Moment hierarchy for the mixed-field Ising antiferromagnet on a modulated body-centred cubic lattice, J = (0.4, 1, 0.8), g = 3, h = 0.8

Spins 1/2 with Pauli matrices X, Y, Z sit on an infinite body-centred cubic lattice with a periodic pattern of couplings. Its 3D cell has two sites (A, B), and A(1,0,0) is A shifted by (1,0,0) cells. Each cell's eight bonds form three symmetry classes:
class 1, J₁ = 0.4: A–A(1,0,0), A–A(0,1,0) (making sheets)
class 2, J₂ = 1: A–B, A–B(0,0,−1), A–B(1,1,0), A–B(1,1,−1) (making sheets)
class 3, J₃ = 0.8: B–B(1,0,0), B–B(0,1,0) (making sheets)
H = Σ J ZᵢZⱼ − h Σ Xᵢ − g Σ Zᵢ counts each bond once, with g = 3 and h = 0.8. Bound the ground-state energy per site, e.

Bounds and proved ranges are rounded outwards (lower ends down, upper ends up). Gaps and percentages come from the printed numbers.

Let z₁, z₂, z₃ be the means of ⟨ZZ⟩ over each class, x(A), x(B) those of ⟨X⟩ over each letter's sites and m(A), m(B) those of ⟨Z⟩ over each letter's sites. Then e = 0.4 z₁ + 2z₂ + 0.8 z₃ − 0.4 x(A) − 0.4 x(B) − 1.5 m(A) − 1.5 m(B). Squares give a first bound. Products are symmetrized, so that anticommuting strings cancel, and a string outside H is bounded by ±1.
Call A site 0 and A(1,0,0), A(−1,0,0), A(0,1,0), A(0,−1,0), B, B(0,0,−1), B(1,1,0), B(1,1,−1) sites 1 to 8, with T₁ = Z₀Z₁+Z₀Z₂+Z₀Z₃+Z₀Z₄, T₂ = Z₀Z₅+Z₀Z₆+Z₀Z₇+Z₀Z₈, T₃ = X₀ and T₄ = Z₀. For V = −1.96 − 0.12 T₁ − 0.34 T₂ + 0.46 T₃ + T₄,
  0 ≤ V² = 3.8416 + 0.4704 T₁ + 1.3328 T₂ − 1.8032 T₃ − 3.92 T₄ + 0.0144 T₁² + 0.0816 T₁T₂ − 0.1104 T₁T₃ − 0.24 T₁T₄ + 0.1156 T₂² − 0.3128 T₂T₃ − 0.68 T₂T₄ + 0.2116 T₃² + 0.92 T₃T₄ + T₄².
On average T₁ = 4z₁, T₂ = 4z₂, T₃ = x(A), T₄ = m(A), T₁² ≤ 16, T₁T₂ ≤ 16, T₁T₃ = 0, T₁T₄ = 4m(A), T₂² ≤ 16, T₂T₃ = 0, T₂T₄ = 4m(B), T₃² = 1, T₃T₄ = 0 and T₄² = 1, so 1.8816 z₁ + 5.3312 z₂ − 1.8032 x(A) − 4.88 m(A) − 2.72 m(B) ≥ −8.4388.
Call B site 0 and A, A(0,0,1), A(−1,−1,0), A(−1,−1,1), B(1,0,0), B(−1,0,0), B(0,1,0), B(0,−1,0) sites 1 to 8, with T₁ = Z₀Z₁+Z₀Z₂+Z₀Z₃+Z₀Z₄, T₂ = Z₀Z₅+Z₀Z₆+Z₀Z₇+Z₀Z₈, T₃ = X₀ and T₄ = Z₀. For V = −2.43 − 0.31 T₁ − 0.29 T₂ + 0.6 T₃ + T₄,
  0 ≤ V² = 5.9049 + 1.5066 T₁ + 1.4094 T₂ − 2.916 T₃ − 4.86 T₄ + 0.0961 T₁² + 0.1798 T₁T₂ − 0.372 T₁T₃ − 0.62 T₁T₄ + 0.0841 T₂² − 0.348 T₂T₃ − 0.58 T₂T₄ + 0.36 T₃² + 1.2 T₃T₄ + T₄².
On average T₁ = 4z₂, T₂ = 4z₃, T₃ = x(B), T₄ = m(B), T₁² ≤ 16, T₁T₂ ≤ 16, T₁T₃ = 0, T₁T₄ = 4m(A), T₂² ≤ 16, T₂T₃ = 0, T₂T₄ = 4m(B), T₃² = 1, T₃T₄ = 0 and T₄² = 1, so 6.0264 z₂ + 5.6376 z₃ − 2.916 x(B) − 2.48 m(A) − 7.18 m(B) ≥ −13.0249.
Multiplying by 0.2218 and 0.1249 and adding gives e ≥ −3.49854 + R, with the remainder R = −0.01734 z₁ + 0.06485 z₂ + 0.09587 z₃ − 0.00006 x(A) − 0.0358 x(B) − 0.10787 m(A) + 0.00008 m(B) (rounded away from zero). Since z₁ ≤ 1, z₂ ≥ −1, z₃ ≥ −1, x(A) ≤ 1, x(B) ≤ 1, m(A) ≤ 1 and m(B) ≥ −1, R ≥ −0.32187. So e ≥ −3.8205.

Any state bounds e from above. These repeat a unit along the given cell vectors, perhaps with commuting or disjoint gates on top, so that interval arithmetic can evaluate them on the infinite lattice.
optimized unit | repeated by | e ≤
four unentangled spins | (1,1,0) (1,−1,0) (0,0,1) | −3.2664
four spins with 16 commuting gates exp(−iθSᶻSᶻ), one a bond, in local axes | (1,1,0) (1,−1,0) (0,0,1) | −3.2664
one 16-site cluster | (2,2,0) (1,−1,1) (1,−1,−1) | −3.2664
one 16-site cluster joined by four 4-site gates | (2,2,0) (1,−1,1) (1,−1,−1) | −3.2664

The matrix ⟨P†Q⟩ over any list of operators is positive semidefinite in every state. A ground state averaged over symmetries keeps its energy, so entries can be equated under translations and 8 point operations, and many vanish or coincide by spin symmetries and time reversal. Optimizing over the remaining entries, or moments, is a semidefinite program, whose dual certificate is verified in interval arithmetic. Lists are centred on A and B, with 1 included, and reach is the sum of an operator's sites' distances from the centre, in bonds. For example, with A, A(1,0,0), B, A(−1,0,0) as sites 0 to 3, the matrix's real part includes
P \ Q | Z₀ | Z₁ | Z₂ | Z₃ | iY₀
Z₀ | 1 | z₁ | z₂ | z₁ | x(A)
Z₁ | z₁ | 1 | ⟨Z₁Z₂⟩ | ⟨Z₁Z₃⟩ | 0
Z₂ | z₂ | ⟨Z₁Z₂⟩ | 1 | ⟨Z₂Z₃⟩ | 0
Z₃ | z₁ | ⟨Z₁Z₃⟩ | ⟨Z₂Z₃⟩ | 1 | 0
iY₀ | x(A) | 0 | 0 | 0 | 1

rung | operators added (how many at each centre) | moments | e ≥ | relative gap to −3.2664 | seconds
1 | X, Y, Z to reach 1 (27+27); H's own bond strings to reach 1 (8+8) | 103 | −3.2773 | 0.33% | <0.1
2 | X, Y, Z to reach 2 (105+105) | 395 | −3.2728 | 0.20% | 0.3
3 | other Pauli strings on bonds to reach 1 (64+64) | 1111 | −3.2670 | 0.018% | 1
4 | H's own bond strings to reach 3 (64+64) | 1893 | −3.2667 | 0.0092% | 5

Starting from rung 3's −3.2670, each group of operators is either dropped or extended by one shell, and the extensions' gains were used to choose rung 4:
operators | e ≥ if dropped | next reach (how many) | moments | e ≥ if extended
X, Y, Z | −3.2678 | 3 (273+273) | 2750 | −3.2668
H's own bond strings | −3.2670 | 3 (64+64) | 1893 | −3.2667
other Pauli strings on bonds | −3.2728 | not run | – | –

Rung 4 raises the −3.8205 worked out above to −3.2667, with a separate certificate that isn't printed. So −3.2667 ≤ e ≤ −3.2664. Diagonalizing 16 sites with periods (2,2,0) (1,−1,1) (1,−1,−1) gives an uncertified −3.2665. Minimizing and maximizing a mean under rung 3 and e ≤ −3.2664 bounds it too.
symmetry-averaged mean | rung 4, uncertified | best trial state | proved range
z₁ | −0.951 | −0.951 | −0.962 to −0.938
z₂ | −0.965 | −0.965 | −0.971 to −0.957
z₃ | −0.979 | −0.979 | not run
x(A) | 0.196 | 0.195 | not run
x(B) | 0.136 | 0.134 | not run
m(A) | 0.020 | 0.020 | not run
m(B) | 0.007 | 0.007 | 0.004 to 0.011
ZZ on A–B(1,0,0) (2 steps) | 0.965 | not run | 0.957 to 0.972
ZZ on A–A(1,1,0) (2 steps) | 0.952 | not run | 0.939 to 0.963
ZZ on A–A(1,0,1) (3 steps) | −0.951 | not run | −0.962 to −0.937
ZZ on A–B(2,0,0) (3 steps) | −0.965 | not run | not run
ZZ on A–A(1,−1,1) (4 steps) | 0.951 | not run | not run

At other values of h, rung 3 and a state with commuting gates, its repeating unit and angles chosen afresh for each row, give these bounds, beside some of the rung's uncertified means:
h | e ≥ | e ≤ | relative gap | x(A) | x(B) | ZZ on A–B(1,0,0)
0.2 | −3.2042 | −3.2041 | 0.0031% | 0.05 | 0.03 | 1.00
0.4 | −3.2168 | −3.2167 | 0.0031% | 0.10 | 0.07 | 0.99
0.6 | −3.2378 | −3.2375 | 0.0093% | 0.15 | 0.10 | 0.98
1 | −3.3043 | −3.3034 | 0.027% | 0.24 | 0.17 | 0.95
1.2 | −3.3497 | −3.3482 | 0.045% | 0.29 | 0.21 | 0.92
1.6 | −3.4639 | −3.4607 | 0.092% | 0.37 | 0.28 | 0.87